Certified bond orders and spin correlations of the cyclononatetraenyl anion in the Hubbard model

The neutral parent is C₉H₉, with the SMILES [CH]1C=CC=CC=CC=C1. Its nine carbons, numbered in that order, have one π orbital each, and the nine bonds are 1–2–…–9 and 1–9. The Hamiltonian is H = −t Σ hᵢⱼ + U Σ nᵢ↑nᵢ↓, where hᵢⱼ = Σσ (c†ᵢσ cⱼσ + h.c.) hops along a bond. Here t = 1 and U = 1, so energies are in units of t.

Consider the lowest state of this finite lattice model with 10 π electrons and total spin S = Sᶻ = 0, or the equal mixture if there are several. We bound its expectation values of four local operators X, such as h₁₂, n₁↑n₁↓ and S₁·S₂. A bond's order is ⟨hᵢⱼ⟩/2.

Bounds are rounded outwards (lower ones down, upper ones up). Ratios and percentages come from the printed numbers.

The Hückel levels are −2, −1.532 (twice), −0.347 (twice), 1 (twice) and 1.879 (twice), so 10 free electrons close a shell below a gap of 1.347. A Lanczos vector of spin 0 over 15,876 determinants shows that the lowest singlet has ⟨H⟩ ≤ −8.8829, against −8.7397 for the best determinant found, a correlation energy of 0.1432. So that singlet's ⟨X⟩ lies between the least and greatest values over all moments that obey its ceiling on ⟨H⟩, make ⟨A†B⟩ a positive semidefinite matrix, and have ⟨A†Z⟩ = 0 for Z = Σnᵢ − 10 and the total Sᶻ and S⁺. They are also invariant under spin rotations and the 18 permutations of the atoms that preserve H. A and B run over 1, cᵢσ, nᵢ, nᵢ↑nᵢ↓, cᵢ↑cᵢ↓ and the spins Sᵢ and the families below, together with adjoints, spin-rotated images and i ↔ j.

level | added | moments | ⟨H⟩ ≥ | room under the ceiling | room/correlation energy | seconds for all X
1 | nᵢ↓cᵢ↑ on the 9 atoms | 34 | −8.9862 | 0.1033 | 72% | 0.6
2 | Sᶻᵢcⱼ↑ + S⁻ᵢcⱼ↓ on the 9 bonds; Sᶻᵢcₖ↑ + S⁻ᵢcₖ↓ on the 9 pairs i, k two bonds apart | 99 | −8.9178 | 0.0349 | 24% | 1.3
3 | c†ᵢσ cⱼσ′ and cᵢσ cⱼσ′ on the 9 bonds; c†ⱼ↓cᵢ↑cᵢ↓ on the 9 bonds; nᵢcⱼ↑ on the 9 bonds; the spin-½ parts of c†cc, one factor per atom, on the 9 connected triples | 466 | −8.8882 | 0.0053 | 3.7% | 17
4 | stationarity conditions, ⟨[H, A†B]⟩ = 0, true of any eigenstate, for A and B of the form cᵢ↑ or nᵢ↓cᵢ↑ | 466 | −8.8881 | 0.0052 | 3.6% | 15

Each end of each interval on ⟨X⟩ has its own verified certificate.

X | free electrons | level 1 | level 2 | level 3 | level 4 | symmetry-averaged trial state
h₁₂ | 1.280 | [1.210, 1.277] | [1.240, 1.274] | [1.2564, 1.2689] | [1.2608, 1.2656] | 1.2640
n₁↑n₁↓ | 0.309 | [0.223, 0.290] | [0.253, 0.287] | [0.2694, 0.2819] | [0.2738, 0.2786] | 0.2770
S₁·S₂ | −0.154 | [−0.47, 0.39] | [−0.211, −0.165] | [−0.1903, −0.1759] | [−0.1872, −0.1785] | −0.1819
S₁·S₃ | −0.005 | [−0.47, 0.39] | [−0.020, 0.031] | [−0.0018, 0.0122] | [−0.0015, 0.0115] | 0.0038

Level 1 proves that the interaction lowers ⟨n₁↑n₁↓⟩. Level 2 proves that the interaction lowers ⟨S₁·S₂⟩. Stationarity narrows the intervals by 7% for S₁·S₃ up to 62% for n₁↑n₁↓.

A worse trial state raises the ceiling. At level 3 the interval for h₁₂ then grows like this:

ceiling raised by | room | interval | width/√room
0 | 0.0053 | [1.2564, 1.2689] | 0.17
0.005 | 0.0103 | [1.2534, 1.2708] | 0.17
0.02 | 0.0253 | [1.2468, 1.2741] | 0.17
0.08 | 0.0853 | [1.2288, 1.2788] | 0.17

From the first row to the third, the width goes as the room to the power 0.50, near the ½ expected if the least energy at fixed ⟨X⟩ is quadratic in ⟨X⟩.